Hydrogen in a spherical cavity: Temple and Lehmann bounds

In atomic units, H = −½∇² − 1/r acts in the 3D continuum region r < 4, with ψ = 0 at r = 4. Enclose E, the lowest level with ℓ = 0. Levels are counted within that sector.

Bounds, including intermediate ones, are rounded outwards (lower ones down, upper ones up). Gaps and percentages come from the printed numbers.

If E < ρ ≤ E₂, the second level, then (H − E)(H − ρ) ≥ 0. That gives Temple's E ≥ ⟨H⟩ − variance/(ρ − ⟨H⟩) whenever ⟨H⟩ < ρ. Removing the wall at r = 4 lowers every level, to the Coulomb level n = 2, so E₂ ≥ −1²/(2·2²) = −0.1250. A share 0.64 of the kinetic energy holds −1/r above its level n = 1, −0.5/0.64. The other 0.36 sees the empty cavity, whose second level exceeds 1.233, so E₂ ≥ 0.36·1.233 − 0.5/0.64 ≥ −0.3374. The tangent 1/r ≤ (1/8)/r² + 2 turns the empty cavity's Bessel order 1/2 into 0. That function's second positive zero exceeds 5.52, so E₂ ≥ 5.52²/32 − 2 ≥ −1.048. Rounding down, take ρ = −0.13.

Put r = 4x and write the radial function as f(x). On 0 < x < 1,
  Hf = [−x f″ − 2f′ − 8f]/(32x).
The measure is x² dx, and f needs f(1) = 0. The first four basis functions are
  f₁ = 1 − x,  Hf₁ = −(3/16)/x + 1/4
  f₂ = x − x²,  Hf₂ = −(1/16)/x − 1/16 + (1/4)x
  f₃ = x² − x³,  Hf₃ = −3/16 + (1/8)x + (1/4)x²
  f₄ = x³ − x⁴,  Hf₄ = −(3/8)x + (3/8)x² + (1/4)x³
i, j | ⟨fᵢ, fⱼ⟩ | ⟨fᵢ, Hfⱼ⟩ | ⟨Hfᵢ, Hfⱼ⟩
1, 1 | 1/30 | −1/96 | 7/768
1, 2 | 1/60 | −1/320 | 7/1536
2, 2 | 1/105 | 0 | 13/3840
1, 3 | 1/105 | −1/960 | 7/2560
2, 3 | 1/168 | 1/1344 | 1/320
3, 3 | 1/252 | 1/840 | 5/1344
1, 4 | 1/168 | −1/3360 | 17/7680
2, 4 | 1/252 | 1/1120 | 43/13440
3, 4 | 1/360 | 5/4032 | 15/3584
4, 4 | 1/495 | 13/10080 | 199/40320

Alone, f₁ has ⟨H⟩ = −5/16 ≈ −0.3125 and variance 0.17578. Subtracting 0.17578/0.1825 ≈ 0.963 gives E ≥ −1.276.
The 2×2 secular equation 256ε² − 32ε − 63 = 0 has roots −0.43750 and 0.56250 (rounded up), so E ≤ −0.43750. Lehmann's vector, which maximizes the Temple bound, is near
  f = 2f₁ − f₂ = 2 − 3x + x²,
  Hf = −(5/16)/x + 9/16 − (1/4)x,
with ⟨H⟩ = −49/128 ≈ −0.3828 and variance 0.13715. Subtracting 0.13715/0.2528 ≈ 0.543 gives E ≥ −0.926.
The 3×3 secular equation 512ε³ − 1120ε² − 168ε + 231 = 0 has roots −0.47758, 0.42097 and 2.2442 (rounded up), so E ≤ −0.47758. Lehmann's vector is near
  f = 5f₁ − 9f₂ + 5f₃ = 5 − 14x + 14x² − 5x³,
  Hf = −(3/8)/x + 7/8 − (13/8)x + (5/4)x²,
with ⟨H⟩ = −345/728 ≈ −0.4739 and variance 0.05512. Subtracting 0.05512/0.3439 ≈ 0.1603 gives E ≥ −0.635.
The 4×4 secular equation 4096ε⁴ − 28672ε³ + 38784ε² + 8448ε − 8415 = 0 has roots −0.48287, 0.42082, 1.9955 and 5.0666 (rounded up), so E ≤ −0.48287. Lehmann's vector is near
  f = 9f₁ − 25f₂ + 28f₃ − 11f₄ = 9 − 34x + 53x² − 39x³ + 11x⁴,
  Hf = −(1/8)/x − 23/16 + (11/8)x + (23/8)x² − (11/4)x³,
with ⟨H⟩ = −1297/2696 ≈ −0.48108 and variance 0.0065042. Subtracting 0.0065042/0.35108 ≈ 0.01853 gives E ≥ −0.4997.

More polynomials close the gap, which is given relative to Δ = E₂ − E ≈ 0.904:
functions | Ritz upper | Temple with Ritz's vector | Lehmann lower | gap/Δ | seconds
1 | −0.31 | −1.28 | −1.28 | 1.1 | 0.001
2 | −0.43 | −0.98 | −0.88 | 0.50 | 0.002
3 | −0.47 | −0.64 | −0.63 | 0.18 | 0.004
4 | −0.482 | −0.504 | −0.498 | 0.018 | 0.003
6 | −0.483264 | −0.483326 | −0.483295 | 3.4e-5 | 0.006
8 | −0.483265301 | −0.483265341 | −0.483265317 | 1.8e-8 | 0.009

The lower bound that each floor gives, with four functions (the last is min Hψ/ψ for a polynomial with one node):
floor | ρ | Lehmann
free atom | −0.125 | −0.4976
shared kinetic energy | −0.3374 | −0.5201
inverse-square tangent | −1.048 | no bound
local energy | 0.42 | −0.4837
At ρ = −0.13, raising the lower bound from −0.498 to −0.483265317 closes 92% of the 4-function gap.

The sector's lowest level of H + g/r is concave in g, with slope ⟨1/r⟩. Local-energy bounds put it above −0.3802 at g = 0.1, above −0.5941 at g = −0.1 and below −0.4832 at g = 0. The two chords give 1.030 ≤ ⟨1/r⟩ ≤ 1.109. By the virial theorem the mean pressure on the wall is P = (2E + ⟨1/r⟩)/(256π), so 0.000078 ≤ P ≤ 0.000178.